Four electrons in a triple well, in one dimension

Four electrons (ħ = m = 1) move in the continuum on the whole line, in the potential v(x) = −4 exp(−(x + 2)²) − 4 exp(−x²) − 4 exp(−(x − 2)²). They have the softened Coulomb repulsion w(r) = 1/√(r² + 0.25). E is the lowest singlet, and E′ the lowest triplet.

Bounds, including those on v and orbital energies, are rounded outwards (lower ones down, upper ones up). Gaps come from the printed numbers.

Cutting the line at ±7 with Neumann conditions can only lower E, and v ≥ −0.001 outside. With one, two, three or four electrons out there, their repulsion dropped and the rest bounded as below, the energy is at least −8.128 − 0.001 = −8.129, −6.180 − 2 × 0.001 = −6.182, −3.449 − 3 × 0.001 = −3.452 or −4 × 0.001 = −0.004. So a lower bound for |x| < 7 holds on the whole line, up to −8.129.

Inside the cuts, orbitals 1 to 6 have energies of at least −3.449, −3.084, −2.682, −1.538, −0.766, −0.094. Dropping w gives E ≥ −2 × 3.449 − 2 × 3.084 = −13.066.

A preliminary trial state gives E ≤ −9.21. Bazley's inequality w ≥ P[P(w + c)⁻¹P]⁻¹P − c holds for any projection P and shift c > 0. If P keeps the orbital products with energy under the cutoff −9.21 + 6c, all others stay at or above −9.21, and a finite matrix gives the bound. Projected singly, the pairs in the orbitals (1,1,2,2), even or odd under exchange, would trade means for harmonic means:
pair | number | ⟨w⟩ | 1/⟨1/(w + 0.2)⟩ − 0.2
(1,1) even | 1 | 0.973 | 0.748
(1,2) odd | 3 | 0.724 − 0.262 ≈ 0.462 | 0.408
(1,2) even | 1 | 0.724 + 0.262 ≈ 0.986 | 0.783
(2,2) even | 1 | 0.823 | 0.522
First order is about −13.066 + 0.973 + 3 × 0.462 + 0.986 + 0.823 ≈ −8.898. The cutoff −8.01 keeps 84 singlets and gives −9.273. The best trial state's main configurations in the first eight orbitals have these uncertified weights.
orbitals | energy | in that matrix's lowest state | in the best trial state
(1,1,2,2) | −2 × 3.449 − 2 × 3.084 = −13.066 | 0.8337 | 0.8277
(1,2,2,3) | −3.449 − 2 × 3.084 − 2.682 = −12.299 | 0.0826 | 0.0782
(1,1,3,3) | −2 × 3.449 − 2 × 2.682 = −12.262 | 0.0291 | 0.0312
(1,1,2,4) | −2 × 3.449 − 3.084 − 1.538 = −11.520 | 0.0282 | 0.0282
(2,2,3,3) | −2 × 3.084 − 2 × 2.682 = −11.532 | 0.0067 | 0.0081
(1,2,2,5) | −3.449 − 2 × 3.084 − 0.766 = −10.383 | 0.0047 | 0.0050
(1,1,2,6) | −2 × 3.449 − 3.084 − 0.094 = −10.076 | 0.0030 | 0.0044
all others | – | 0.0120 | 0.0172

Rayleigh–Ritz with walls at ±7 gives upper bounds, and gaps are relative to w's effect, 3.84.
c | cutoff | Neumann states | lower | upper | gap | time
0.2 | −8.01 | 84 | −9.273 | −9.213 | 1.6% | 60 ms
0.5 | −6.21 | 228 | −9.247 | −9.219 | 0.73% | 0.11 s
1 | −3.21 | 829 | −9.2324 | −9.2226 | 0.26% | 0.39 s
So −9.2324 ≤ E ≤ −9.2226. Removing electrons in turn (the least spin is lowest, by Lieb–Mattis) leaves three electrons in [−8.12685, −8.12595], costing 1.09575 to 1.10645, then two electrons in [−6.17907, −6.17906], costing 1.94688 to 1.94779, then one electron in [−3.44886, −3.44885], costing 2.73020 to 2.73022.

The same method encloses the other state.
state | bound without w (inside the cuts) | main orbitals and weight | lower | upper | minus E
lowest triplet | −12.664 | (1,1,2,3), 89% | −8.9414 | −8.9321 | [0.2812, 0.3003]

Other repulsions give:
w | E | E′ − E
0.1/√(r² + 0.25) | [−12.65294, −12.65229] | [0.38062, 0.38184]
0.25/√(r² + 0.25) | [−12.0522, −12.0494] | [0.3548, 0.3602]
0.5/√(r² + 0.25) | [−11.0834, −11.0771] | [0.3231, 0.3352]
1.5/√(r² + 0.25) | [−7.481, −7.457] | [0.097, 0.291]